100 bosons in a tilted double well with repulsion: bounds from sums of squares

100 bosons share two modes, with hopping 200, energy offset 50 and on-site interaction U = 1. S_z is half the population difference, and a constant is dropped. On the 101 states of S = 50, with [S_x, S_y] = iS_z,
H = S_z² − 400 S_x + 50 S_z.
Bound the lowest eigenvalue E.

Bounds are rounded outwards (lower ones down, upper ones up). Gaps come from the printed numbers, unless stated otherwise.

A coherent state along the unit vector n has ⟨S_x²⟩ = 2475 n_x² + 25, so ⟨H⟩ = 2475 n_z² − 20000 n_x + 2500 n_z + 25. At n = (√0.99, 0, −0.1), E ≤ −20099.99. At the unrounded minimum the curvatures of ⟨H⟩/S are 402.0 and 500.0, so harmonic fluctuations would lower its −20099.999 by (√500.0 − √402.0)²/4, to −20101.334 (uncertified). With m the projection on the unrounded best n, the states m = 49 and 48 lie 451 and 901 above m = 50, and |⟨50|H|48⟩| ≈ 34.8. Mixing m ≥ 48 gives E ≤ −20101.343 and m ≥ 46 gives E ≤ −20101.349.

Berezin–Lieb. H is an integral over coherent-state projectors, which resolve the identity, of a function found by S_x → 51 n_x and S_x² → 51·51.5 n_x² − 25.5. So E is at least that function's minimum on the sphere. The function is 2626.5 n_z² − 20400 n_x + 2550 n_z − 25.5. Adding 10243.35 (n² − 1) and completing squares, E ≥ −25.5 − 10243.35 − 10200²/10243.35 − 1275²/12869.85 ≥ −20552.00.

Real squares. Adding 3.98 times the Casimir S_x² + S_y² + S_z² = 2550 gives H + 10149 = 3.98 S_x² + 3.98 S_y² + 4.98 S_z² − 400 S_x + 50 S_z. Completing each square, E ≥ −10149 − 200²/3.98 − 25²/4.98 ≥ −20324.76. Equality would need the sharp values S_x ≈ 50.3, S_y = 0 and S_z ≈ −5.02, against ΔS_y ΔS_z ≥ |⟨S_x⟩|/2 ≈ 25.15.

Complex squares are positive too, and bring in the commutators:
A = 3.9757 S_x − 0.354 iS_y − 197.785, A†A = 15.80619049 S_x² + 0.125316 S_y² − 1572.667649 S_x + 1.4073978 S_z + 39118.906225,
B = 4.9757 S_z − 4.43 iS_y + 24.823, B†B = 19.6249 S_y² + 24.75759049 S_z² − 22.042351 S_x + 247.0236022 S_z + 616.181329.
With 3.9757 times the Casimir,
H + 10138.035 = 3.9757 S_x² + 3.9757 S_y² + 4.9757 S_z² − 400 S_x + 50 S_z = A†A/3.9757 + B†B/4.9757 + r S_y² − 197.785²/3.9757 − 24.823²/4.9757,
where r = 3.9757 − 0.354²/3.9757 − 4.43²/4.9757 ≈ 3.1×10⁻⁵ > 0. So E ≥ −10138.035 − 197.785²/3.9757 − 24.823²/4.9757 ≥ −20101.375.

Diagonalization gives E ≤ −20101.34924, which is about 1.35 below the best coherent state's −20099.999. Gaps are shares of that 1.35. The ground state's unrounded moments give ⟨A†A/3.9757⟩ ≈ 0.024, ⟨B†B/4.9757⟩ ≈ 0.00063 and ⟨r S_y²⟩ ≈ 0.00086. The best sums of squares of polynomials of degree d in the spin give these bounds, beside the (uncertified) moments of their dual solutions. Each row has its own certificate, which isn't printed, so d = 1 can beat the rounded squares above.
d | operators | E ≥ | gap | ⟨S_x²⟩ | ⟨S_y²⟩ | ⟨S_z²⟩ | ⟨S_x⟩ | ⟨S_z⟩ | time
1 | 4 | −20101.37378 | 1.8% | 2475.03 | 27.94 | 47.03 | 49.75 | −4.99 | 20 ms
2 | 9 | −20101.34925 | 0.00074% | 2475.04 | 27.88 | 47.08 | 49.75 | −4.99 | 40 ms
exact | – | −20101.34925 | – | 2475.04 | 27.88 | 47.08 | 49.75 | −4.99 | –

For other spins, with the linear terms multiplied by S/50, the energy, that scale and each method's gap are below. The row S = 50 uses the figures above, and the others unrounded ones.
S | E ≤ | scale | Berezin–Lieb | real squares | d = 1 | d = 2
25/2 | −1251.93 | 0.329 | 34341% | 16752% | 7.5% | ≤0.01%
25 | −5019.48 | 0.669 | 33695% | 16613% | 3.7% | ≤0.01%
50 | −20101.34 | 1.35 | 33382% | 16549% | 1.8% | 0.00074%
100 | −80452.21 | 2.71 | 33226% | 16517% | 0.90% | ≤0.01%